The vorticity at which a superconducting disc nucleates in a non-uniform field

The linearized Ginzburg–Landau operator H = (−i∇ − A)² acts on the continuum disc r < 1, with ∂ψ/∂r = 0 at r = 1. The field is B = 10 − 16r², so A_φ = 5r − 4r³. Which angular factor e^(imφ) has the lowest level E, and what is E?

Bounds are rounded outwards (lower ones down, upper ones up). Gaps come from the printed numbers.

The enclosed flux is Φ = 5r² − 4r⁴ quanta, and sector m has the potential (m − Φ)²/r². Since 0 ≤ Φ ≤ 1.5625, any m < 0 or m > 2 has a higher potential everywhere than the nearer of those two, and can't be lowest. Put x = r² and write the radial function as r^|m| f(x). For f > 0 obeying the boundary conditions, a sector's lowest level lies within the range of Hf/f (Barta). When its numerator and denominator are expanded in x^j(1 − x)^(n − j), with n the larger degree, Hf/f is a weighted mean of the ratios of their coefficients. Numerical solutions suggest separating the sectors at 2.4.

m = 1: Hf = −4x f″ − 8f′ − (10 − 33x + 40x² − 16x³)f, with f′(1) = −½f(1).
  f = 9 − 13x + 18x² − 17x³ + 9x⁴ − 2x⁵, f′ = −13 + 36x − 51x² + 36x³ − 10x⁴,
  Hf/f = (14 − 5x − 153x² + 708x³ − 1339x⁴ + 1285x⁵ − 698x⁶ + 224x⁷ − 32x⁸)/(9 − 13x + 18x² − 17x³ + 9x⁴ − 2x⁵).
The ratios are 14/9 ≈ 1.56, 107/59 ≈ 1.81, 204/179 ≈ 1.14, 469/322 ≈ 1.46, 711/369 ≈ 1.93, 558/273 ≈ 2.04, 195/127 ≈ 1.54, 26/34 ≈ 0.76, 4/4 ≈ 1.00, all below 2.4.

m = 0: Hf = −4x f″ − 4f′ + (25x − 40x² + 16x³)f, with f′(1) = 0.
  f = 9 − 7x + 13x² − 9x³ + 2x⁴, f′ = −7 + 26x − 27x² + 8x³,
  Hf/f = (28 + 17x − 211x² + 621x³ − 857x⁴ + 618x⁵ − 224x⁶ + 32x⁷)/(9 − 7x + 13x² − 9x³ + 2x⁴).
The ratios are 28/9 ≈ 3.11, 213/56 ≈ 3.80, 479/160 ≈ 2.99, 801/266 ≈ 3.01, 837/271 ≈ 3.09, 506/166 ≈ 3.05, 168/56 ≈ 3.00, 24/8 ≈ 3.00, all above 2.4.

m = 2: Hf = −4x f″ − 12f′ − (20 − 41x + 40x² − 16x³)f, with f′(1) = −f(1).
  f = 12 − 23x + 28x² − 22x³ + 10x⁴ − 2x⁵, f′ = −23 + 56x − 66x² + 40x³ − 10x⁴,
  Hf/f = (36 + 56x − 663x² + 1740x³ − 2310x⁴ + 1778x⁵ − 834x⁶ + 240x⁷ − 32x⁸)/(12 − 23x + 28x² − 22x³ + 10x⁴ − 2x⁵).
The ratios are 36/12 ≈ 3.00, 344/73 ≈ 4.71, 737/203 ≈ 3.63, 954/335 ≈ 2.85, 925/355 ≈ 2.61, 654/245 ≈ 2.67, 279/107 ≈ 2.61, 68/27 ≈ 2.52, 11/3 ≈ 3.67, all above 2.4.

So the ground state has m = 1. Polynomials fitted to flatten Hf/f about the numerical energies, checked exactly, for it and for m = 2, which lies about 1.58 higher:
degree | E ≥ | E ≤ | m = 2 level ≥ | ≤ | E's gap/splitting | seconds
3 | −0.2 | 2.6 | −0.1 | 5.1 | 1.8 | 0.01
4 | 1.11 | 1.73 | 2.3 | 3.7 | 0.39 | 0.02
6 | 1.434 | 1.465 | 2.997 | 3.054 | 0.020 | 0.01
8 | 1.44939 | 1.45020 | 3.0250 | 3.0267 | 5.1e-4 | 0.02
11 | 1.4497988 | 1.4498012 | 3.0259020 | 3.0259066 | 1.5e-6 | 0.04

The candidate sectors' lowest levels are about 3.135 (m = 0), 1.450 (m = 1) and 3.026 (m = 2).

The lowest sector as B is scaled:
factor | m | lower | upper
0.3 | 0 | 0.2847 | 0.2848
0.55 | 0 | 0.9550 | 0.9551
0.85 | 1 | 1.3348 | 1.3349
1 | 1 | 1.4497 | 1.4499
1.1 | 1 | 1.6060 | 1.6061